Lower bounds from smaller clusters, for charges (−1, −2, +2, +2) of masses (3, 3, 2, 1)

Four point charges move in continuous three-dimensional space, with H = Σ pᵢ²/2mᵢ + Σᵢ<ⱼ qᵢqⱼ/rᵢⱼ and ħ = 1. Particles 1 to 4 have charges −1, −2, +2, +2 and masses 3, 3, 2, 1. E is the bottom of the spectrum, at zero total momentum. Labels such as 13 name groups of particles. Bound E by splitting H.

Bounds are rounded outwards (lower ones down, upper ones up), with each ν in the sums over pairs rounded down. Gaps, and percentages of them, come from the printed numbers.

If H is split into pieces, E is at least the sum of their ground energies. An attraction −g/r with kinetic energy νk²/2, where the momentum k is conjugate to the separation, has the ground energy −g²/(2ν). An isolated pair has ν = 1/mᵢ + 1/mⱼ:
attracting pairs | g | ν | energy alone
13 | 2 | 5/6 | −2.4
14 | 2 | 4/3 | −1.5
23 | 4 | 5/6 | −9.6
24 | 4 | 4/3 | −6

Drop the repulsions (12, 34) and divide each particle's kinetic energy equally among its attractions. Rounded down, the pairs get ν₁₃ = ν₂₃ = 5/12; ν₁₄ = ν₂₄ = 2/3, so E ≥ −½[4/(5/12) + 4/(2/3) + 16/(5/12) + 16/(2/3)] = −39.000. Better, particle 1 gives 0.8 to 13 and 0.2 to 14; 2 gives 0.95 to 23 and 0.05 to 24; 3 gives 0.19 to 13 and 0.81 to 23; 4 gives 0.3 to 14 and 0.7 to 24. Then ν₁₃ = 0.3616; ν₁₄ = 11/30; ν₂₃ = 0.7216; ν₂₄ = 0.7166, and E ≥ −½[4/0.3616 + 4/(11/30) + 16/0.7216 + 16/0.7166] ≥ −33.236.

At zero total momentum p₁ can be eliminated, and any combination Σcₙpₙ with cⱼ − cᵢ = 1 (and c₁ = 0) is conjugate to the separation of i and j. A semidefinite program picks
k₁₃ = 0.715p₂ + p₃ + 0.552p₄, ν₁₃ = 0.513
k₁₄ = 0.461p₂ + 0.386p₃ + p₄, ν₁₄ = 0.614
k₂₃ = −0.484p₂ + 0.516p₃ − 0.192p₄, ν₂₃ = 0.764
k₂₄ = −0.296p₂ − 0.148p₃ + 0.704p₄, ν₂₄ = 1.075
To three decimals, Σνk² is 0.666p₂² + 0.831p₃² + 1.331p₄² + 0.665p₂·p₃ + 0.665p₂·p₄ + 0.665p₃·p₄, and twice the kinetic energy is 0.667p₂² + 0.833p₃² + 1.333p₄² + 0.667p₂·p₃ + 0.667p₂·p₄ + 0.667p₃·p₄. Unrounded, the latter minus the former is positive semidefinite. So E ≥ −½[4/0.513 + 4/0.614 + 16/0.764 + 16/1.075] ≥ −25.070.

A triple can also keep part of a repulsion. Each takes a positive part of the kinetic form, which fixes its three ν (rounded here, with their shares of the isolated values; the rest of each is spent in triples that lack that pair). Its energy is at least inf (hφ)/φ for its Hamiltonian h and any φ > 0 (Barta). Here log φ is a polynomial of 255 terms in compactified distances, and Bernstein expansions verify the infimum. With optimized shares:
134: potential −0.46/r₁₃ − 1.12/r₁₄ + 0.56/r₃₄, with ν₁₃ = 0.2204 (26%), ν₁₄ = 0.5850 (44%), ν₃₄ = 0.1029 (6.9%). Its pair 14 alone would have −1.072, and the triple is above −1.0809.
234: potential −2.76/r₂₃ − 3.6/r₂₄ + 3.44/r₃₄, with ν₂₃ = 0.5652 (68%), ν₂₄ = 0.9410 (71%), ν₃₄ = 0.6947 (46%). Its pair 24 alone would have −6.886, and the triple is above −6.9559.
123: potential −1.54/r₁₃ − 1.24/r₂₃ + 1.62/r₁₂, with ν₁₃ = 0.4282 (51%), ν₂₃ = 0.2668 (32%), ν₁₂ = 0.0557 (8.4%). Its pair 23 alone would have −2.882, and the triple is above −2.9049.
124: potential −0.88/r₁₄ − 0.4/r₂₄ + 0.38/r₁₂, with ν₁₄ = 0.4887 (37%), ν₂₄ = 0.2778 (21%), ν₁₂ = 0.0363 (5.4%). Its pair 14 alone would have −0.7923, and the triple is above −0.8607.
So E ≥ −1.0809 − 6.9559 − 2.9049 − 0.8607 ≥ −11.803.

From above, 200 correlated Gaussians give E ≤ −11.101, in ball arithmetic. Relative to that energy:
pieces | E ≥ | gap | seconds
pairs, equal shares | −39.000 | 251% | –
pairs, tuned shares | −33.236 | 199% | –
pairs, mixed momenta | −25.070 | 126% | 0.02
triples | −11.803 | 6.3% | 87
Thus −11.803 ≤ E ≤ −11.101, from the row for triples. Triples close 95% of the gap that pairs leave.

The rest is uncertified. The triples' own trial energies add up to −11.696, so up to about 15% of their gap comes from bounding them, and the rest from the splitting. With the repulsions dropped, the best triples would give about −24.4. In the Gaussian state the repulsion is 0.708 (12) and 1.36 (34), or 15% of the pairs' gap of 13.969. Each triple's mean in that state exceeds its bound. The last column is the loss, relative to |E|, of the best splitting without that triple and its copies.
triple | mean | excess, over all copies | loss without it
134 | −0.9841 | 0.0968 | 4.3%
234 | −6.5253 | 0.4306 | 48%
123 | −2.8304 | 0.0745 | 19%
124 | −0.7615 | 0.0992 | 3.1%

The relaxations' optimal ⟨1/r⟩, beside the Gaussian state's:
pairs | coupling | pairs' optimum | triples' optimum | Gaussians
12 | +2 | dropped | 1.1 | 0.354
13 | −2 | 3.90 | 1.6 | 0.364
14 | −2 | 3.26 | 1.7 | 1.50
23 | −4 | 5.24 | 4.1 | 4.77
24 | −4 | 3.72 | 1.6 | 0.367
34 | +4 | dropped | 0.94 | 0.339